Saturation field of competing exchange on the frustrated bilayer triangular lattice, J = (0.6, −1, 0.6)

Spins 1/2 sit on the infinite frustrated bilayer triangular lattice. Its 2D cell has two sites (A1, A2), and A1(1,0) is A1 shifted by (1,0) cells. Each cell's 13 bonds form three symmetry classes:
class 1, J₁ = 0.6: A1–A1(1,0), A1–A1(0,1), A1–A1(1,−1), A2–A2(1,0), A2–A2(0,1), A2–A2(1,−1) (in a layer, making separate nets)
class 2, J₂ = −1: A1–A2 (rungs, making dimers)
class 3, J₃ = 0.6: A1–A2(1,0), A1–A2(−1,0), A1–A2(0,1), A1–A2(0,−1), A1–A2(1,−1), A1–A2(−1,1) (diagonals between the layers, making a connected net)
H = Σ J Sᵢ·Sⱼ − h Σ Sᶻᵢ counts each bond once, with ħ = 1. Bound h*, the least h at which the fully polarized state is a ground state.

Bounds are rounded outwards (lower ones down, upper ones up), and a tiny safety margin can shift even round values. Gaps come from the printed bounds.

Let p₁, p₂, p₃ average the singlet projector Π = 1/4 − S·S by class, and n average ν = 1/2 − Sᶻ. A cell's energy exceeds the polarized state's by −3.6 p₁ + p₂ − 3.6 p₃ + 2hn. Since 0 ≤ Πᵢⱼ ≤ νᵢ + νⱼ, and the antiferromagnetic couplings sum to 7.2 at A1, h* ≤ 7.2.

Give a magnon, or one flipped spin, the amplitudes u = 1, 1 on A1, A2, changing sign with each step along the second axis. A bond's Π is then (Δu)²/2, and by class Σ(Δu)² is 4 × 2² = 16, 0 and 4 × 2² = 16. So h* ≥ (0.6 × 16 + 0.6 × 16)/(2 × 2) = 24/5 = 4.8.

This optimized state lies below the polarized one for h under its entry, by interval arithmetic.
state | h* ≥
one magnon, with Bloch phases (120°, −120°) per cell | 5.399
A search for compact bound states of two, three or four magnons found none that beats one magnon.

Spread the coefficients of −3.6 p₁ + p₂ − 3.6 p₃ + 2hn over a cluster to make an operator W, perhaps with added terms whose weights cancel over equivalent places. If W ≥ 0, then summing its symmetry copies shows that no state lies below the polarized one, so h* ≤ h. Here is one of 12 clusters tried with tuned weights, the best trade-off of bound and simplicity in its size range:
I, a 5-site simplex: A1, A2, A1(1,0), A2(1,0), A2(0,1)
The table has the best h at which a search by Newton's method certified each, to 0.001, with the number of free weights in brackets.
cluster | sites | equal weights | tuned weights | added pair terms | added three-site terms | gap relative to 5.399 | seconds
I | 5 | 5.626 | 5.401 (5) | 5.401 (11) | 5.401 (24) | 0.037% | 0.3

At h = 5.41, number the sites of I from 1 to 5 and share out these weights evenly:
Π, class 1, total −3.6: −0.6 over 1–3; −0.6 over 2–4; −2.4 over 2–5, 4–5
Π, class 2, total 1: 1 over 1–2, 3–4
Π, class 3, total −3.6: −1.2 over 1–4, 2–3; −2.4 over 1–5, 3–5
ν, total 10.82: 3.6 over 1, 3; 3.62 over 2, 4; 3.6 over 5
With 1 to 5 flipped spins, W's lowest levels are 0.0025, 0.61, 2.1, 4.5, 11. Interval Cholesky factorization proves W ≥ 0.0024 outside the polarized state, where it vanishes, so h* ≤ 5.41. The table's 5.401 comes from a separate certificate at that h, with the weights tuned to seven decimals.

The best upper bound is the table's entry for I with tuned weights, whose certificate isn't printed. So 5.399 ≤ h* ≤ 5.401. The two sides are only 0.002 apart.